Magnetization steps of spins 1/2 on a ring of 13 with second-neighbour bonds

All 13 sites have spin s = 1/2. H = Σ J Sᵢ·Sⱼ over 26 bonds:
J = 1 on the path 1–2–…–13, 1–3, 1–12, 1–13, 2–4, 2–13, 3–5, 4–6, 5–7, 6–8, 7–9, 8–10, 9–11, 10–12, 11–13
Bound the lowest energy E(S) of each total spin. With M the total Sᶻ, which M are provably the ground state's in H − hM?

Bounds on E(S) are rounded outwards (lower ones down, upper ones up), and the largest ε is rounded up. Gaps, steps and percentages come from the printed numbers.

The polarized state has E(13/2) = 26×0.25 = 6.5. A magnon Σ uᵢS⁻ᵢ lowers this by ε if εuᵢ = Σⱼ J sⱼ(uᵢ − uⱼ). Here Σⱼ J sⱼ is 2 on every site, which leads to ε(ε⁶ − 13ε⁵ + (273/4)ε⁴ − (1469/8)ε³ + (1053/4)ε² − (5941/32)ε + 3029/64)² = 0. The largest ε is just under 3.1032 (2-fold). Magnons are bosons whose hard cores and SᶻSᶻ repulsion (J > 0) only raise the energy, so E(13/2 − k) ≥ 6.5 − 3.1032k, and ε is the saturation field.

For S = 5/2, split H − 3.25M into solvable pieces and their symmetry images, whose minima add up to a lower bound. S(A) sums the spins on the sites A, and a ⊗ b → c gives the sizes of two spins and of their sum. M′ is a piece's own M:
  0.5 S₁·S₃ − 0.5M′ is least at 1/2 ⊗ 1/2 → 0: 0.5×(−0.75) − 0.5×0 = −0.375 [13 images]
  0.25 S(1,2,3)² − 0.75M′ is least at spin 1/2: 0.25×0.75 − 0.75×(1/2) = −0.1875 [13 images]
Bonds in several pieces get their full J: 2×0.5 = 1 on 1–2, 1–3 (and bonds equivalent by symmetry). The pieces' fields total 3×0.75 + 2×0.5 = 3.25 on every site. Subtract the squares' s(s+1) terms, 7.3125. The sum is −13×0.375 − 13×0.1875 − 7.3125 = −14.625, so at M = S, E(S) ≥ −14.625 + 3.25S.

A moment bound minimizes ⟨H⟩ requiring only ⟨O†O⟩ ≥ 0 for spin polynomials O of a given degree (at degree 3, scalars and vectors on connected sites), and that S² acts as S(S+1) in the moments used. From degree 2 it also uses two facts about a sector's lowest state: ⟨[H, Sᵢ·Sⱼ×Sₖ]⟩ = 0, and ⟨[O, [H, O]]⟩ ≥ 0 for O = Σ c Sᵢ·Sⱼ. At S = 5/2 the sizes are 6 (<0.1 s), 111 (0.2 s) and 513 (0.7 s) moments. Certified bounds on E(S), with the pieces retuned for each S:
S | multiplets | magnons ≥ | pieces ≥ | degree 1 ≥ | degree 2 ≥ | degree 3 ≥ | trial ≤
11/2 | 12 | 3.396 | 3.250 | −2.222 | 3.258 | 3.396 | 3.397
9/2 | 65 | 0.293 | 0.000 | −4.848 | 0.235 | 0.434 | 0.501
7/2 | 208 | −2.810 | −3.250 | −6.996 | −2.307 | −2.115 | −1.917
5/2 | 429 | −5.913 | −6.500 | −8.667 | −4.286 | −4.155 | −3.863
3/2 | 572 | −9.016 | −8.125 | −9.861 | −5.673 | −5.527 | −5.304
1/2 | 429 | −12.120 | −8.125 | −10.577 | −6.381 | −6.217 | −6.093

Relative to the spectrum's width, about 6.5 + 6.093 = 12.593, the worst gaps to the trial energies are 48% for magnons (at S = 1/2), 22% for pieces (at S = 3/2), 45% for degree 1 (at S = 11/2), 3.4% for degree 2 (at S = 5/2) and 2.3% for degree 3 (at S = 5/2).

M = S is lowest wherever its trial energy − hS is below the lower bound − hS′ of every other spin S′. That proves these steps below saturation:
  M = 1/2 between h = 0 and −5.527 + 6.093 = 0.566
  M = 3/2 between h = −5.304 + 6.217 = 0.913 and −4.155 + 5.304 = 1.149
  M = 5/2 between h = −3.863 + 5.527 = 1.664 and −2.115 + 3.863 = 1.748
  M = 7/2 between h = −1.917 + 4.155 = 2.238 and 0.434 + 1.917 = 2.351
  M = 9/2 between h = 0.501 + 2.115 = 2.616 and 3.396 − 0.501 = 2.895
  M = 11/2 between h = 3.397 − 0.434 = 2.963 and 6.5 − 3.397 = 3.103
The widest of these, at 1/13 of the full M, spans 18% of the saturation field.